Stretching zero-point energy of 3-iodopropyne

Consider the 6 bonds of 3-iodopropyne (SMILES C#CCI), leaving out all other motion: 1 is C–I (2.216 Å, a = 1.46 Å⁻¹); 2 is C–C (1.440 Å, a = 1.8 Å⁻¹); 3 is C–C (1.212 Å, a = 1.88 Å⁻¹); 4 and 5 are C–H (1.098 Å, a = 1.95 Å⁻¹); 6 is C–H (1.074 Å, a = 1.87 Å⁻¹). With Δrᵢ a bond's extension and aᵢ its Morse parameter, let xᵢ = aᵢΔrᵢ ∈ ℝ, pᵢ = −i∂/∂xᵢ and yᵢ = 1 − exp(−xᵢ). Wilson's kinetic matrix and B3LYP/def2-SVP force constants, rounded and without couplings under 0.4%, give symmetric matrices g and f. In cm⁻¹, H = p·gp + y·fy, with

p·gp = 3.28p₁² + 9.1p₂² + 9.93p₃² + 68.9(p₄² + p₅²) + 63.4p₆² − 2.9p₁p₂ − 2(p₁p₄ + p₁p₅) − 9.5p₂p₃ − 3.8(p₂p₄ + p₂p₅) − 9.9p₃p₆ − 3.6p₄p₅,
y·fy = 21500y₁² + 45500y₂² + 122000y₃² + 35800(y₄² + y₅²) + 46300y₆² + 6500y₁y₂ − 2100y₁y₃ + 370(y₁y₄ + y₁y₅) + 4100y₂y₃ + 1600(y₂y₄ + y₂y₅) − 1300y₃y₆ + 360y₄y₅.

Bound its lowest eigenvalue E. All claims are about this model, not about experiment.

Bounds, including any figure marked "at least", are rounded outwards (lower ones down, upper ones up); within lower bounds, ε and d·η/2 are rounded up, and the bonds' energies down. The percentages below come from the printed numbers.

Uncoupled, each bond would be a Morse oscillator with energy √(gᵢᵢfᵢᵢ) − gᵢᵢ/4, in all 264.736 + 641.192 + 1098.181 + 2·1553.323 + 1697.457 = 6808.212. Since |2gᵢⱼpᵢpⱼ| ≤ ε(gᵢᵢpᵢ² + gⱼⱼpⱼ²) for ε = |gᵢⱼ|/√(gᵢᵢgⱼⱼ), and likewise for f, paying for the cross terms leaves the shares (0.6, 0.082, 0.302, 0.83, 0.83, 0.802) of the gᵢᵢ and (0.861, 0.828, 0.942, 0.967, 0.967, 0.991) of the fᵢᵢ. So E ≥ 190.37 + 167.48 + 586.31 + 2·1392.73 + 1514.71 = 5244.33, and with one quantum in bond 2 the next level is at least 5578.17.

Completing a square with any vector field F(x) gives p·gp ≥ div F − F·g⁻¹F. Take F = N(y − η) for a matrix N with diagonal d, so that div F = Σdᵢ(1 − yᵢ), and put η = f⁻¹d/2. What remains is a quadratic form, and

E ≥ tr N − d·η/2 whenever f − Nᵀg⁻¹N ⪰ 0.

For N = diag(151.4, 295, 630.5, 1468.1, 1468.1, 1530.6) that matrix has the pivots 13600, 30800, 56000, 3350, 2400, 1.49, and E ≥ 5543.7 − 43.93. The choice N = √(gf) makes the matrix vanish. Its trace is half the sum of the harmonic frequencies 497.8, 1044.9, 2230.7, 3107.1, 3173.9, 3477.9, which before their rounding is at least 6766.16. It has d = (253.41, 595.56, 1069.66, 1569.58, 1569.58, 1708.35) and η = (0.00495, 0.00523, 0.00444, 0.0217, 0.0217, 0.0185), whose unrounded values give d·η/2 ≤ 54.39.

From above, take the product of exp(−bᵢ(1 − mᵢ)xᵢ + bᵢyᵢ), with b = (80.96, 70.71, 110.8, 22.79, 22.79, 27.02) and means ⟨y⟩ = m = (0.00516, 0.00574, 0.00456, 0.0217, 0.0217, 0.0186). Its energy is 3376.35 (kinetic) + 3377.63 (variances) + 55.13 (m·fm). Ritz's method multiplies it by polynomials in y. Each distance below is to the best opposite bound, 6711.77 or 6712.03, relative to the anharmonic correction 54.39.

method | bound | distance | time
N diagonal | ≥ 5499.77 | 2230% | 30 ms
N on bonds that meet (22 entries) | ≥ 6669.9 | 77% | 40 ms
N full (36 entries) | ≥ 6711.77 | 0.48% | 10 ms
degree 0 (1 function) | ≤ 6809.2 | 179% | 40 ms
degree 2 (28 functions) | ≤ 6719.2 | 14% | 50 ms
degree 4 (210 functions) | ≤ 6712.61 | 1.5% | 70 ms
degree 6 (924 functions) | ≤ 6712.08 | 0.57% | 100 ms
degree 8 (3003 functions) | ≤ 6712.03 | 0.48% | 200 ms

Temple's inequality cannot start, since 5578.17 is 1130 below the trial energy. So 6711.77 ≤ E ≤ 6712.03 for 3-iodopropyne, and the uncoupled value is too high by at least 96.

Forcing some entries of N to zero, and maximizing its trace again, shows what the 5 kinds of pair with the largest |NᵢⱼNⱼᵢ| are worth; the loss is the fall in the lower bound. Couplings are relative to the geometric mean of the diagonal, and the correlation of the y's is the Ritz state's.

pairs | bonds | in g | in f | correlation | loss
(2,3) | C–C, C–C | −0.500 | 0.028 | −0.276 | 410
(3,6) | C–C, C–H | −0.197 | −0.009 | −0.095 | 250
(2,4) (2,5) | C–C, C–H | −0.076 | 0.020 | −0.045 | 49
(1,3) | C–I, C–C | 0 | −0.021 | −0.004 | 32
(1,2) | C–I, C–C | −0.265 | 0.104 | −0.188 | 72

For other masses, recalculate the full N, and the Ritz value at degree 8 with b and m adapted to the new g. A deuteron on bond 4 makes g₄₄ = 37.12 and 6299.47 ≤ E ≤ 6299.73. A deuteron on bond 6 makes g₆₆ = 34.18 and 6253.83 ≤ E ≤ 6254.11. In this model deuterium therefore prefers bond 6 (C–H), by at least 45 cm⁻¹.

Gaps and ratios use the printed bounds unless stated. Intermediate decimals and uncertified values are each rounded from full precision. The final lower bound is that of the full N, kept to eight decimals.